Two bosons in a row of four wells, in one dimension

Two bosons (ħ = m = 1) move in the continuum on the whole line, in the potential v(x) = −4 exp(−(x + 3.25)²) − 4 exp(−(x + 1.25)²) − 4 exp(−(x − 1.25)²) − 4 exp(−(x − 3.25)²). They have the softened dipolar repulsion w(r) = 0.5/(r² + 0.5625)^(3/2). E is the lowest level, and E′ the second level.

Bounds, including those on v, orbital energies and Onsager's cost, are rounded outwards (lower ones down, upper ones up). Gaps come from the printed numbers.

Cutting the line at ±7 with Neumann conditions can only lower E, and v ≥ −0.001 outside. With one or two particles out there, their repulsion dropped and the rest bounded as below, the energy is at least −3.330 − 0.001 = −3.331 or −2 × 0.001 = −0.002. So a lower bound for |x| < 7 holds on the whole line, up to −3.331.

Inside the cuts, orbitals 1 to 4 have energies of at least −3.3295, −3.2866, −2.8001, −2.6818. Dropping w gives E ≥ −2 × 3.3295 = −6.6590.

Onsager: w is positive definite, so the two particles with countercharges 0.3, 0.4, 0.4 and 0.3 at −3.25, −1.25, 1.25 and 3.25 have energy ≥ 0, self-terms included. In place of their repulsion, v gains 0.3w(|x + 3.25|) + 0.4w(|x + 1.25|) + 0.4w(|x − 1.25|) + 0.3w(|x − 3.25|), at a cost of ½(2 + 0.3² + 0.4² + 0.4² + 0.3²)w(0) + 0.24w(2) + 0.16w(2.5) + 0.24w(4.5) + 0.09w(6.5) ≤ 1.500. The new levels inside the cuts give E ≥ −2 × 3.019 − 1.500 = −7.538, worse than dropping w.

A preliminary trial state gives E ≤ −6.6. Bazley's inequality w ≥ P[P(w + c)⁻¹P]⁻¹P − c holds for any projection P and shift c > 0. If P keeps the orbital products with energy under the cutoff −6.6 + c, all others stay at or above −6.6, and a finite matrix gives the bound. For the orbitals (1,1) alone, ⟨w⟩ ≈ 0.230 would become 1/1.593 − 0.5 ≈ 0.128 at c = 0.5. The cutoff −6.1 keeps (1,1), (1,2), (1,3) and (2,2), where 1/(w + 0.5) ≈ [[1.593, 0, −0.050, −0.359], [0, 1.237, 0, 0], [−0.050, 0, 1.464, 0.077], [−0.359, 0, 0.077, 1.588]]. From unrounded entries and orbital energies, H becomes [[−6.497, 0, 0.015, 0.149], [0, −6.308, 0, 0], [0.015, 0, −5.944, −0.030], [0.149, 0, −0.030, −6.408]], which gives −6.610. The final trial state's main configurations in the first eight orbitals have these uncertified weights.
orbitals | energy | in that matrix's lowest state | in the final trial state
(1,1) | −2 × 3.3295 = −6.6590 | 0.6393 | 0.6174
(2,2) | −2 × 3.2866 = −6.5732 | 0.3587 | 0.3793
(1,3) | −3.3295 − 2.8001 = −6.1296 | 0.0020 | 0.0024
(3,3) | −2 × 2.8001 = −5.6002 | left out | 0.0005
(2,4) | −3.2866 − 2.6818 = −5.9684 | left out | 0.0002
all others | – | under 0.0005 | 0.0002

Rayleigh–Ritz with walls at ±7 gives upper bounds, and gaps are relative to w's effect, 0.0508.
c | cutoff | Neumann states | lower | upper | gap | time
0.5 | −6.1 | 4 | −6.6095 | −6.6070 | 4.9% | 30 ms
2 | −4.6 | 12 | −6.60832 | −6.60796 | 0.71% | 30 ms
5 | −1.6 | 45 | −6.608188 | −6.608145 | 0.085% | 30 ms
10 | 3.4 | 130 | −6.6081758 | −6.6081686 | 0.014% | 40 ms
So −6.6081758 ≤ E ≤ −6.6081686. Removing one particle leaves one particle in [−3.32944, −3.32942], costing 3.2787286 to 3.2787558.

The same method encloses the other states.
state | bound without w (inside the cuts) | main orbitals and weight | lower | upper | minus E
second level | −6.6161 | (1,2), 90% | −6.2601071 | −6.2600994 | [0.3480615, 0.3480764]
third level | −6.5732 | (2,2), 58% | −6.2449539 | −6.2449466 | [0.3632147, 0.3632292]

Other repulsions give:
w | E | E′ − E
0.05/(r² + 0.5625)^(3/2) | [−6.64130, −6.64129] | [0.06901, 0.06903]
0.125/(r² + 0.5625)^(3/2) | [−6.62817, −6.62816] | [0.11815, 0.11817]
0.25/(r² + 0.5625)^(3/2) | [−6.61828, −6.61827] | [0.20300, 0.20302]
0.75/(r² + 0.5625)^(3/2) | [−6.60108, −6.60107] | [0.44777, 0.44780]